Is the CCSD density matrix that of any state? H₂SiCHCHCH₂ with its C1–C2–C3–Si dihedral at 90°, (8e, 8o)

The model geometry is planar Cs, with these bond lengths in Å: C1–C2 1.34; C2–C3 1.43; Si–C3 1.77; C1–H1 1.08; C1–H2 1.08; C2–H3 1.08; C3–H4 1.08; Si–H5 1.46; Si–H6 1.46. Angles: C3–C2–C1 124°, Si–C3–C2 125°, H3–C2–C1 119°, H1–C1–C2 122°, H2–C1–C2 121°, H4–C3–C2 115°, H5–Si–C3 123°, H6–Si–C3 125°. Dihedrals: Si–C3–C2–C1 180°, C3–C2–C1–H1 180°, H5–Si–C3–C2 180°. From there the two halves turn rigidly about C2–C3, until the dihedral C1–C2–C3–Si is 90°. H is the Coulomb Hamiltonian of 8 electrons in the 8 natural orbitals of a singlet CASSCF/6-31G solution, with 15 inner orbitals kept full. This finite model is defined by its integrals in double precision, and its lower bounds say nothing about the continuum.

Orbitals (main atomic weights):
1: σ(C2–C3); C2 2p 37%, C3 2p 31%, C3 2s 19%
2: σ(Si–C3); C3 2p 46%, Si 3p 27%
3: π(C1–C2); C1 2p 51%, C2 2p 47%
4: π(Si–C3); C3 2p 52%, Si 3p 47%
5: π*(Si–C3); Si 3p 52%, C3 2p 47%
6: π*(C1–C2); C1/C2 2p 98%
7: σ*(Si–C3); Si 3s 28%, Si 3p 24%, C3 2p 21%
8: σ*(C2–C3); C3 2p 34%, C2 2p 28%, C2 2s 20%

The determinant Φ with occupations |22220000⟩ lies at −405.8246 hartree. E is H's lowest singlet eigenvalue, in millihartree (mEh) from there, and −E will be called the correlation energy. Which positivity conditions do the CCSD moments break, and does that take the CCSD energy below E?

Energy bounds are rounded outwards (lower ones down, upper ones up), and the Hartree–Fock, MP2, CCSD and CCSD(T) energies towards E. The bounds' gaps, and the percentages that follow, come from the printed numbers.

⟨H⟩ is linear in the one- and two-electron density matrices (the moments), so its minimum under conditions that every state obeys is a lower bound, here certified in interval arithmetic. The minimizing moments are called the optimum. With annihilators a, occupations n = a†a and their total N, ⟨B†B⟩ ≥ 0 for any linear combination B of monomials aa (D), a†a† (Q) or a†a (G). For aaa (T1) or a†aa (T2), the three-electron terms cancel in ⟨B†B + BB†⟩ ≥ 0. The moments are spin-invariant, and obey the sum rules ⟨X(N − 8)⟩ = ⟨XS_z⟩ = 0 for X = 1 or a†a.

Full CI (1,764 singlet functions) gives a state Ψ with the leading weights |22220000⟩ 0.879, |22202000⟩ 0.044, |22020200⟩ 0.042, |21211010⟩ 0.012, |20220020⟩ 0.0045, |02220002⟩ 0.0038. Ψ proves E ≤ −112.949 and is numerically exact, so a lower bound's gap to that is its own slack. MP2, CCSD (iterated from the CISD amplitudes) and CCSD(T) are floating-point values for the same H, on the restricted Hartree–Fock solution that Φ relaxes to. Its HOMO–LUMO gap is 0.46 hartree. In mEh from Φ, it lies at −0.091, MP2 at −81.590, CCSD at −112.197 and CCSD(T) at −112.434.

The CCSD moments are symmetrized matrix elements between its left (Λ) and right states. They obey the sum rules and give its energy, but since the two states differ, squares need not be positive. Like the optima, they are uncertified. In this selection, n with no arrow counts both spins, and S is an orbital's spin.
rounded mean of | Ψ | CCSD | DQG+T1+T2 | DQG
n₁ | 1.983 | 1.983 | 1.983 | 1.978
n₂ | 1.971 | 1.972 | 1.970 | 1.967
n₃ | 1.906 | 1.907 | 1.905 | 1.901
n₄ | 1.887 | 1.889 | 1.887 | 1.875
n₅ | 0.113 | 0.110 | 0.113 | 0.126
n₆ | 0.094 | 0.094 | 0.095 | 0.099
n₇ | 0.030 | 0.029 | 0.030 | 0.033
n₈ | 0.017 | 0.016 | 0.017 | 0.022
a†₅↑a†₅↓a₄↓a₄↑ | −0.210 | −0.209 | −0.210 | −0.218
a†₆↑a†₆↓a₃↓a₃↑ | −0.207 | −0.207 | −0.208 | −0.211
a†₇↑a†₇↓a₂↓a₂↑ | −0.073 | −0.072 | −0.074 | −0.080
S₄·S₅ | −0.008 | −0.008 | −0.008 | −0.006
S₂·S₇ | −0.008 | −0.007 | −0.007 | −0.008

An eigenvalue is the least value of a condition's mean square over B with coefficients of norm 1. For the CCSD moments:
condition | eigenvalue | its operator B
D | −0.00019 | 0.75 a₅↓a₅↑ − 0.59 a₇↓a₇↑ − 0.21 a₈↓a₈↑ + 0.15 a₄↓a₄↑ + …
Q | −0.00018 | 0.73 a†₂↑a†₂↓ − 0.62 a†₄↑a†₄↓ + 0.17 a†₁↑a†₁↓ − 0.13 a†₅↑a†₅↓ − 0.11 a†₁↑a†₂↓ + …
G | −0.00019 | 0.38 a†₁↑a₈↑ + 0.38 a†₁↓a₈↓ − 0.35 a†₃↑a₆↑ − 0.35 a†₃↓a₆↓ − 0.31 a†₂↑a₇↑ + …
T1 | above −10⁻⁵ | –
T2 | −0.00074 | 0.52 n₅↑a₄↑ + 0.47 n₅↓a₄↑ − 0.30 a†₄↓a₅↓a₅↑ − 0.29 n₄↓a₄↑ − 0.28 a†₇↑a₅↑a₂↑ + …

CCSD violates D, for example on orbitals 4 [π(Si–C3)], 5 [π*(Si–C3)] and 7 [σ*(Si–C3)]. Take B₁ = a₄↓a₄↑, B₂ = a₅↓a₅↑ and B₃ = a₇↓a₇↑.
rounded mean of | Ψ | CCSD
B₁†B₁ = n₄↑n₄↓ | 0.93507 | 0.93614
B₂†B₂ = n₅↑n₅↓ | 0.04777 | 0.04674
B₃†B₃ = n₇↑n₇↓ | 0.00673 | 0.00625
B₁†B₂ = a†₄↑a†₄↓a₅↓a₅↑ | −0.21001 | −0.20890
B₁†B₃ = a†₄↑a†₄↓a₇↓a₇↑ | −0.02120 | −0.02100
B₂†B₃ = a†₅↑a†₅↓a₇↓a₇↑ | 0.00565 | 0.00569
For B = 4B₁ + 18B₂ − 3B₃, the last column gives ⟨B†B⟩ = 16×0.93614 + 324×0.04674 + 9×0.00625 − 144×0.20890 + 24×0.02100 − 108×0.00569 = −0.01387, against 0.15633 in Ψ.

CCSD violates Q, for example on orbitals 2 [σ(Si–C3)], 4 [π(Si–C3)] and 5 [π*(Si–C3)]. Take B₁ = a†₅↑a†₅↓, B₂ = a†₄↑a†₄↓ and B₃ = a†₂↑a†₂↓.
rounded mean of | Ψ | CCSD
B₁†B₁ = (1−n₅↑)(1−n₅↓) = 1 − n₅↑ − n₅↓ + n₅↑n₅↓ | 0.935191 | 0.936271
B₂†B₂ = (1−n₄↑)(1−n₄↓) = 1 − n₄↑ − n₄↓ + n₄↑n₄↓ | 0.048033 | 0.047027
B₃†B₃ = (1−n₂↑)(1−n₂↓) = 1 − n₂↑ − n₂↓ + n₂↑n₂↓ | 0.006280 | 0.005798
B₁†B₂ = a₅↓a₅↑a†₄↑a†₄↓ = a†₄↑a†₄↓a₅↓a₅↑ | −0.210011 | −0.208897
B₁†B₃ = a₅↓a₅↑a†₂↑a†₂↓ = a†₂↑a†₂↓a₅↓a₅↑ | −0.010955 | −0.010782
B₂†B₃ = a₄↓a₄↑a†₂↑a†₂↓ = a†₂↑a†₂↓a₄↓a₄↑ | 0.003874 | 0.003977
For B = 4B₁ + 18B₂ − 5B₃, the last column gives ⟨B†B⟩ = 16×0.936271 + 324×0.047027 + 25×0.005798 − 144×0.208897 + 40×0.010782 − 180×0.003977 = −0.003714, against 0.182044 in Ψ.

CCSD violates G, for example on orbitals 1 [σ(C2–C3)], 2 [σ(Si–C3)], 4 [π(Si–C3)], 5 [π*(Si–C3)] and 8 [σ*(C2–C3)]. Take B₁ = a†₅↑a₁↓, B₂ = a†₅↑a₂↓ and B₃ = a†₄↑a₈↓.
rounded mean of | Ψ | CCSD
B₁†B₁ = n₁↓(1−n₅↑) = n₁↓ − n₁↓n₅↑ | 0.936599 | 0.937275
B₂†B₂ = n₂↓(1−n₅↑) = n₂↓ − n₂↓n₅↑ | 0.934681 | 0.935271
B₃†B₃ = (1−n₄↑)n₈↓ = n₈↓ − n₄↑n₈↓ | 0.001231 | 0.000720
B₁†B₂ = (1 − n₅↑)a†₁↓a₂↓ | −0.000474 | −0.000443
B₁†B₃ = a†₁↓a₅↑a†₄↑a₈↓ = a†₁↓a†₄↑a₈↓a₅↑ | 0.025148 | 0.024686
B₂†B₃ = a†₂↓a₅↑a†₄↑a₈↓ = a†₂↓a†₄↑a₈↓a₅↑ | 0.008731 | 0.008592
For B = 3B₁ + B₂ − 107B₃, the last column gives ⟨B†B⟩ = 9×0.937275 + 0.935271 + 11449×0.000720 − 6×0.000443 − 642×0.024686 − 214×0.008592 = −0.075732, against 5.441497 in Ψ.

The lower bounds L are:
conditions | L | gap over −E | seconds
DQ | −811.562 | 619% | 0.8
DQG | −122.812 | 8.7% | 0.9
DQG+T1 | −116.158 | 2.8% | 1.7
DQG+T1+T2 | −113.340 | 0.35% | 19
Each comes with an identity ⟨H⟩ − L = a sum of squares, which holds for any moments that obey the sum rules. Split by condition, the certificates found give, in mEh:
certificate | moments | D | Q | G | T1 | T2 | rounding | ⟨H⟩ − L
DQ | Ψ | 366.091 | 332.522 | – | – | – | 0.000 | 698.613
DQ | CCSD | 366.478 | 332.888 | – | – | – | −0.001 | 699.365
DQG | Ψ | 1.009 | 0.781 | 8.072 | – | – | 0.001 | 9.863
DQG | CCSD | 0.993 | 0.742 | 8.880 | – | – | 0.000 | 10.615
DQG+T1 | Ψ | 0.083 | 0.121 | 1.460 | 1.544 | – | 0.001 | 3.209
DQG+T1 | CCSD | 0.013 | −0.008 | 2.427 | 1.529 | – | 0.000 | 3.961
DQG+T1+T2 | Ψ | 0.002 | 0.003 | 0.177 | 0.001 | 0.207 | 0.001 | 0.391
DQG+T1+T2 | CCSD | 0.001 | 0.001 | 0.594 | 0.001 | 0.546 | 0.000 | 1.143

CCSD is at least 0.752 mEh above E (about 0.67% of −E), although no state has its moments. CCSD(T) is at least 0.515 mEh above E (about 0.46% of −E). MP2 is at least 31.359 mEh above E (about 28% of −E).